A one-dimensional cluster A₃B with contact forces

The real line holds three bosons A of mass 1 and one particle B of mass 2. H = Σpᵢ²/2mᵢ + Σgᵢⱼδ(xᵢ − xⱼ) over six pairs (ħ = 1), where g(AA) = −1 and g(AB) = −4. Is A₃B stable, and where is the bottom E of its spectrum?

Decimal bounds, including those on the margin of stability, are rounded outwards (lower ones down, upper ones up). Percentages come from the printed bounds.

A pair of reduced mass μ has the cusp exp(−κ|x|), with κ = −μg: κ(AA) = 1 × 1/2 = 1/2 and κ(AB) = 4 × 2/3 = 8/3. So A₂ is bound at −½ × 1/2 × 1 = −1/4 and AB is bound at −½ × 8/3 × 4 = −16/3.

Hall–Post: the internal kinetic energy is the sum of the pairs' relative ones with weights (mᵢ + mⱼ)/5, and each weight divides that pair's energy. That gives E ≥ −3 × (1/4)/(2/5) − 3 × (16/3)/(3/5) = −685/24 ≥ −28.5417.

Barta: E is at least the least Hψ/ψ of any positive ψ. The product ψ of the six cusps cancels every δ, and decays in each gap at the rate a = Σκ of the pairs spanning it. With vᵢ = −∂ᵢ ln ψ/mᵢ, the two orderings up to reflection have
ordering | a | v | Hψ/ψ = −Σ½mv² | probability
AAAB | 11/3, 19/3, 8 | −11/3, −8/3, −5/3, 4 | −121/18 − 32/9 − 25/18 − 16 = −83/3 | 11/35
AABA | 11/3, 19/3, 11/3 | −11/3, −8/3, 4/3, 11/3 | −121/18 − 32/9 − 16/9 − 121/18 = −169/9 | 24/35
The least value, in AAAB, proves E ≥ −83/3 ≥ −27.6667. The probabilities go as 1/Πa, and averaging gives E ≤ −151/7 ≤ −21.5714.

The v need not be a gradient. Squaring ∂ᵢ + mᵢvᵢ proves E ≥ −max Σ½mv² whenever the separation speeds of two neighbours, before and after their exchange, add up to at least −2g: 2 for AA and 8 for AB. The optimum rounds to this, with v reversed and negated in mirror images.
ordering | v | Σ½mv²
AAAB | −3.36, −2.36, −1.36, 3.53 | 21.8153
AABA | −3.82, −2.82, 1.18, 4.29 | 21.86685
In AABA, for instance, AA has 2 × 1 = 2, AB has 4 + 4 = 8 with ABAA and BA has 3.11 + 4.89 = 8 with AAAB. Hence E ≥ −21.86685.

For an upper bound, let the rate in a gap depend freely on the two groups that it separates: a = 3.9 for A–A₂B, 7.5 for B–A₃ and 6.4 for A₂–AB.
ordering | probability | v | Σ½mv² | contacts Σga
AAAB | 0.3421 | −3.9, −2.5, −1.1, 3.75 | 25.40 | −3.9 − 6.4 − 30 = −40.3
AABA | 0.6579 | −3.9, −2.5, 1.25, 3.9 | 19.90 | −3.9 − 25.6 − 15.6 = −45.1
The unrounded entries give E ≤ −21.6788, and sums of 3, 8 and 24 such functions, with identical particles told apart and then symmetrized, give −21.7248, −21.7410 and −21.7447 (1.1 s).

Against E ≤ −21.7447, relative gaps are 31% for Hall–Post, 27% for Barta and 0.47% for the unrounded v, whose bound is −21.8474 (9 ms). Uncertified, the optimum's multipliers (and the trial state) give probability 0.623 (0.646) to AABA and 0.377 (0.354) to AAAB, while ⟨δ⟩ is 1.93 (1.98) for AA and 3.16 (3.13) for AB.

The same bound on the fragments gives thresholds of at least −12.5429 for A + A₂B, −67/12 for A₂ + AB and −1 for B + A₃. So A₃B is stable, by at least 9.2018, or about 42% of |E|.